XY triangular-lattice fragment of five spins with a mode that stretches one bond and shortens another

With Pauli matrices X, Y, Z, and no cut-off on the quanta, whose energy is the unit,
H = h + a†a + gV(a + a†), g = 0.6,
h = −0.25(X₁X₂ + Y₁Y₂ + X₂X₃ + Y₂Y₃ + X₂X₅ + Y₂Y₅ + X₃X₄ + Y₃Y₄ + X₃X₅ + Y₃Y₅ + X₄X₅ + Y₄Y₅),
V = X₁X₂ + Y₁Y₂ − X₂X₅ − Y₂Y₅.
Enclose the lowest energy E.

Bounds are rounded outwards (lower ones down, upper ones up). Gaps come from the printed numbers.

h has the lowest level −1.886. With |A|² = A†A, dropping |a + gV|² leaves h − 0.36V² ≥ −4.013, where
V² = 4 − 2(Z₁Z₂ + X₁X₅ + Y₁Y₅ + Z₂Z₅).
The bound ignores the commutators
C = [h, V] = 0.5i(X₁Z₂Y₃ − Y₁Z₂X₃ − X₂Y₃Z₅ + Y₂X₃Z₅ + Z₂X₃Y₅ − Z₂Y₃X₅ − X₂Y₄Z₅ + Y₂X₄Z₅) + i(X₁Z₂Y₅ − Y₁Z₂X₅),
D = [V, C] = 2(X₁X₂ + Y₁Y₂ + X₂X₃ + Y₂Y₃ + X₂X₅ + Y₂Y₅) + X₃X₅ + Y₃Y₅ + X₄X₅ + Y₄Y₅ + X₁X₂Y₃Y₅ + X₁Y₂X₃Y₅ − X₁Z₂X₃Z₅ + Y₁X₂Y₃X₅ + Y₁Y₂X₃X₅ − Y₁Z₂Y₃Z₅ − X₁Z₂X₄Z₅ − Y₁Z₂Y₄Z₅ − 2(X₁Y₂Y₃X₅ + Y₁X₂X₃Y₅),
C†C = 4 + X₁X₃ + Y₁Y₃ + X₃X₅ + Y₃Y₅ − 0.5(Z₁Z₃ + X₁X₅ + Y₁Y₅ + Z₂Z₃ + Z₂Z₄ − X₂X₅ − Y₂Y₅ − X₃X₄ − Y₃Y₄ + Z₃Z₅) − 2Z₁Z₅ + X₁X₂X₃X₅ + X₁Y₂Y₃X₅ + Y₁X₂X₃Y₅ + Y₁Y₂Y₃Y₅ + X₁X₂X₄X₅ + X₁Y₂Y₄X₅ + Y₁X₂X₄Y₅ + Y₁Y₂Y₄Y₅ − 0.5(X₁X₂Z₃Z₅ + Y₁Y₂Z₃Z₅ − X₂X₃X₄X₅ − X₂Y₃X₄Y₅ − Y₂X₃Y₄X₅ − Y₂Y₃Y₄Y₅).

Eigenstates have ⟨[H, Va]⟩ = ⟨(C − V)a − gV²⟩ = 0. Adding cg times this and its adjoint turns the square into |a + g(1 − c)V − gcC|², and leaves h − g²[(1 + c²)V² − c(1 − c)D + c²C†C]. Its lowest level, a lower bound on E for any c, is at least −3.969 at c = 0.03, −3.953 at 0.05, −3.951 at 0.1, −3.996 at 0.15 and −4.080 at 0.2 (near the best of eleven values tried, 20 ms in all). For c = 0.1 the operator is
h − 0.3636V² + 0.0324D − 0.0036C†C = −1.4688 − 0.1852(X₁X₂ + Y₁Y₂ + X₂X₃ + Y₂Y₃) + 0.7272(Z₁Z₂ + Z₂Z₅) − 0.0036(X₁X₃ + Y₁Y₃) + 0.0018(Z₁Z₃ + Z₂Z₃ + Z₂Z₄ + Z₃Z₅) + 0.729(X₁X₅ + Y₁Y₅) + 0.0072Z₁Z₅ − 0.187(X₂X₅ + Y₂Y₅) − 0.2518(X₃X₄ + Y₃Y₄) − 0.2212(X₃X₅ + Y₃Y₅) − 0.2176(X₄X₅ + Y₄Y₅) − 0.0036(X₁X₂X₃X₅ + Y₁Y₂Y₃Y₅ + X₁X₂X₄X₅ + X₁Y₂Y₄X₅ + Y₁X₂X₄Y₅ + Y₁Y₂Y₄Y₅) + 0.0324(X₁X₂Y₃Y₅ + X₁Y₂X₃Y₅ − X₁Z₂X₃Z₅ + Y₁X₂Y₃X₅ + Y₁Y₂X₃X₅ − Y₁Z₂Y₃Z₅ − X₁Z₂X₄Z₅ − Y₁Z₂Y₄Z₅) + 0.0018(X₁X₂Z₃Z₅ + Y₁Y₂Z₃Z₅ − X₂X₃X₄X₅ − X₂Y₃X₄Y₅ − Y₂X₃Y₄X₅ − Y₂Y₃Y₄Y₅) − 0.0684(X₁Y₂Y₃X₅ + Y₁X₂X₃Y₅).

The adiabatic bound works with the coordinate q = (a + a†)/2 instead. The zero-point energy of an oscillator of frequency κ gives a†a ≥ (1 − κ²)q² − (1 − κ)/2, and what is left can be minimized at each q. The lowest level of h + 1.2qV is concave in q, so it lies above its chords, and its slope is at most 3.48 in size. At q = −2, −1.75, …, 2 it is at least −7.554, −6.72, −5.891, −5.069, −4.261, −3.477, −2.749, −2.158, −1.886, −2.143, −2.836, −3.632, −4.454, −5.287, −6.125, −6.966, −7.809. With κ = 0.1 the worst piece is −1.079 − 3.364q + 0.99q² − 0.45, at q ≈ 1.699, so E ≥ −4.387. A finer and wider grid gives −4.386 at κ = 0.1, and a coherent state at q = 1.6875 gives E ≤ −3.907.

Ritz gives −2.477 with 1 quantum, −3.029 with 2, −3.631 with 4, −3.900 with 8 and −3.9116177 with 16. From below, E ≥ x if every 32×32 pivot Fₙ = h + n − x − (n + 1)g²VFₙ₊₁⁻¹V is positive, where a completed square shows Fₙ ≥ n/2 for large n. With that and Ritz at 28 quanta, E is in [−3.9116179, −3.9116178] (90 ms). Relative to the shift from h's level (≈ 2.03) the gaps are 5.0% (square), 1.9% (commutator) and 23% (adiabatic).

uncertified means | h | V² | D | C†C
lowest level at c = 0 | −1.30 | 7.55 | 5.30 | 4.56
at c = 0.1 | −1.12 | 7.85 | 1.32 | 3.91
Ritz state, with ⟨a†a⟩ ≈ 2.8 | −1.08 | 7.92 | 1.09 | 3.86

As g varies, with the lower bounds on the left:
g | square | commutator (c) | adiabatic (κ) | E | coherent state
0.15 | −1.968 | −1.941 (0.2) | −1.975 (0.85) | [−1.922, −1.921] | −1.886
0.3 | −2.260 | −2.157 (0.2) | −2.300 (0.35) | [−2.077, −2.076] | −1.911
0.45 | −2.898 | −2.775 (0.15) | −3.145 (0.15) | [−2.701, −2.700] | −2.684
0.6 | −4.013 | −3.951 (0.1) | −4.386 (0.1) | [−3.912, −3.911] | −3.907
0.9 | −7.543 | −7.497 (0.03) | −7.972 (0.05) | [−7.482, −7.481] | −7.478
1.2 | −12.564 | −12.520 (0.02) | −13.011 (0) | [−12.512, −12.511] | −12.510